Ground-space overlaps and the gap of a qutrit chain with a matrix-product ground state

On an infinite chain with the states |0⟩, |1⟩, |2⟩, Ω has amplitudes ⋯A(s₁)A(s₂)⋯, where
A(0) = [[0,3], [0,−1]]
A(1) = [[2,0], [1,0]]
A(2) = [[0,0], [1,0]]
In H = Σhᵢ, each h projects 2 adjacent sites on the kernel of their density matrix in Ω. Bound the bulk gap Δ.

All bounds are rounded outwards (lower ones down, upper ones up). Percentages come from the printed bounds.

The entries of A(s₁)A(s₂) give the 2-site states that occur in Ω:
(1,1): 3|01⟩ + 3|02⟩ + 4|11⟩
(1,2): −3|00⟩ + 6|10⟩
(2,1): −|01⟩ − |02⟩ + 2|11⟩ + 2|21⟩
(2,2): |00⟩ + 3|10⟩ + 3|20⟩
They span 4 of 9 dimensions. Products of length 2 span all 2×2 matrices and 3 sites have exactly 4 zero-energy states. So on any longer stretch those differ only by their end indices, and Ω is the infinite chain's only one.

Lower bounds. Let εₘ be the least nonzero level of m consecutive terms with open ends. Terms more than 1 apart commute, so their products are ≥ 0, and ‖h‖ ≤ 1. Squaring the block and adding its translates, as Knabe did, then gives Δ ≥ (mεₘ − 1)/(m − 1), which no length below makes positive. Gosset and Mozgunov's weights j(m + 1 − j) on the terms give (28/27)(ε₆ − 3/28) at m = 6. A semidefinite program also finds a γ for which H² − γH splits into positive m-term pieces and positive distant products, so Δ ≥ γ.
m | largest matrix | εₘ ≥ | Gosset–Mozgunov | unknowns in the program | γ | seconds
2 | 12 | 0.1455 | none | 6 | fails (≈ −0.047) | 0.02
3 | 36 | 0.1355 | none | 95 | 0.1032 | 0.09
4 | 108 | 0.1254 | none | 1010 | 0.106055 | 0.9
5 | 324 | 0.1204 | none | – | not run | 0.08
6 | 972 | 0.1168 | 0.0100 | – | not run | 2

The transfer map E(X) = ΣA(s)XA(s)ᵀ is [[4,0,0,9], [2,0,0,−3], [2,0,0,−3], [2,0,0,1]] on X₁₁,X₁₂,X₂₁,X₂₂. From (x + 2)x²(x − 7) = 0 its top eigenvalue is λ = 7, with left eigenvector L = diag(2, 3) and right R = [[21,3], [3,7]]. The next in modulus is −2, so the correlation length is 0.798.

Inner products of n-site ground states are entries of Eⁿ:
E²: [[34,0,0,45], [2,0,0,15], [2,0,0,15], [10,0,0,19]]
E³: [[226,0,0,351], [38,0,0,33], [38,0,0,33], [78,0,0,109]]
E⁴: [[1606,0,0,2385], [218,0,0,375], [218,0,0,375], [530,0,0,811]]
E⁵: [[11194,0,0,16839], [1622,0,0,2337], [1622,0,0,2337], [3742,0,0,5581]]
They fix δ = ‖G_XY G_YZ − G_XYZ‖, where G projects on the zero-energy states of adjacent stretches X, Y, Z. Following Fannes, Nachtergaele and Werner, cover the chain by blocks XY of m terms, s = |X| = |Z| sites apart. Each is at least εₘ(1 − G), and those projectors add up to an operator with gap at least 1 − 2δ. Averaging over the s placements gives Δ ≥ (s/m)εₘ(1 − 2δ):
2+1+2 sites: δ ≤ 0.813, no bound
2+2+2 sites: δ ≤ 0.234, Δ ≥ (2/3)·0.1355·0.532 ≥ 0.0480
3+2+3 sites: δ ≤ 0.226, Δ ≥ (3/4)·0.1254·0.548 ≥ 0.0515
3+3+3 sites: δ ≤ 0.0642, Δ ≥ (3/5)·0.1204·0.8716 ≥ 0.0629
4+3+4 sites: δ ≤ 0.064, Δ ≥ (4/6)·0.1168·0.872 ≥ 0.0678
Nachtergaele's martingale method instead sorts an excitation by the leftmost site Z at which it leaves the ground space. If YZ has n sites and m terms, X is infinite and δ√n < 1, then Δ ≥ εₘ(1 − δ√n)²/m:
∞+2+1 sites: δ ≤ 0.236, δ√3 ≤ 0.409, Δ ≥ 0.1455·0.591²/2 ≥ 0.0254
∞+3+1 sites: δ ≤ 0.0668, δ√4 ≤ 0.134, Δ ≥ 0.1355·0.866²/3 ≥ 0.0338
∞+4+1 sites: δ ≤ 0.0192, δ√5 ≤ 0.043, Δ ≥ 0.1254·0.957²/4 ≥ 0.0287
∞+5+1 sites: δ ≤ 0.00546, δ√6 ≤ 0.014, Δ ≥ 0.1204·0.986²/5 ≥ 0.0234
∞+6+1 sites: δ ≤ 0.00156, δ√7 ≤ 0.005, Δ ≥ 0.1168·0.995²/6 ≥ 0.0192

One site has density matrix [[49,9,−3], [9,77,21], [−3,21,21]]/147. A single mode Σₓe^(ikx)(Oₓ − ⟨O⟩)Ω is orthogonal to Ω, so Δ is at most its energy f/S, where f and S are the Fourier sums over all x of ⟨O₀†HOₓ⟩ and of the connected Cₓ = ⟨O₀†Oₓ⟩. Cₓ and S come from unrounded values:
O | ⟨O⟩ | C₀, C₁, C₂ | f | k | S | Δ ≤
|0⟩⟨0| | 1/3 | 2/9, −4/63, 8/441 | 58/735 | π | 2/5 | 29/147
|0⟩⟨1| | 3/49 | 0.520, 54/2401, 36/2401 | 0.4977 + (108/2401) cos k | π | 0.5171 | 0.876
|0⟩⟨2| | −1/49 | 342/2401, −22/2401, −4/2401 | 158/1029 − 0.00900 cos k | 2π/3 | 688/4459 | 1.03
|1⟩⟨0| | 3/49 | 0.330, 54/2401, 36/2401 | 0.276 + (8/343) cos k | 0 | 0.398 | 0.753
|1⟩⟨1| | 11/21 | 110/441, 11/441, −22/3087 | 916/5145 + (12/343) cos k | π/2 | 682/2597 | 0.678
|1⟩⟨2| | 1/7 | 6/49, −1/49, 2/343 | 568/5145 + (4/343) cos k | π | 44/245 | 127/231
|2⟩⟨0| | −1/49 | 0.333, −22/2401, −4/2401 | 493/882 − (4/147) cos k | 2π/3 | 0.3448 | 1.67
|2⟩⟨1| | 1/7 | 74/147, −1/49, 2/343 | 0.724 + (20/343) cos k | π | 412/735 | 1.19
|2⟩⟨2| | 1/7 | 6/49, −1/49, 2/343 | 160/1029 − (20/1029) cos k | π | 44/245 | 75/77
Optimizing a plane wave of one tensor that replaces the A's on 1, 2, 3, 4, 5 sites (8, 24, 72, 216, 648 parameters, 2 s) gives Δ ≤ 0.1108, 0.10628, 0.106155, 0.106149, 0.106149 at k = π.

So 0.106055 ≤ Δ ≤ 0.106149, a width of 0.089% of the upper bound. Overlapping blocks reach 64% of the upper bound, and the martingale method 32%.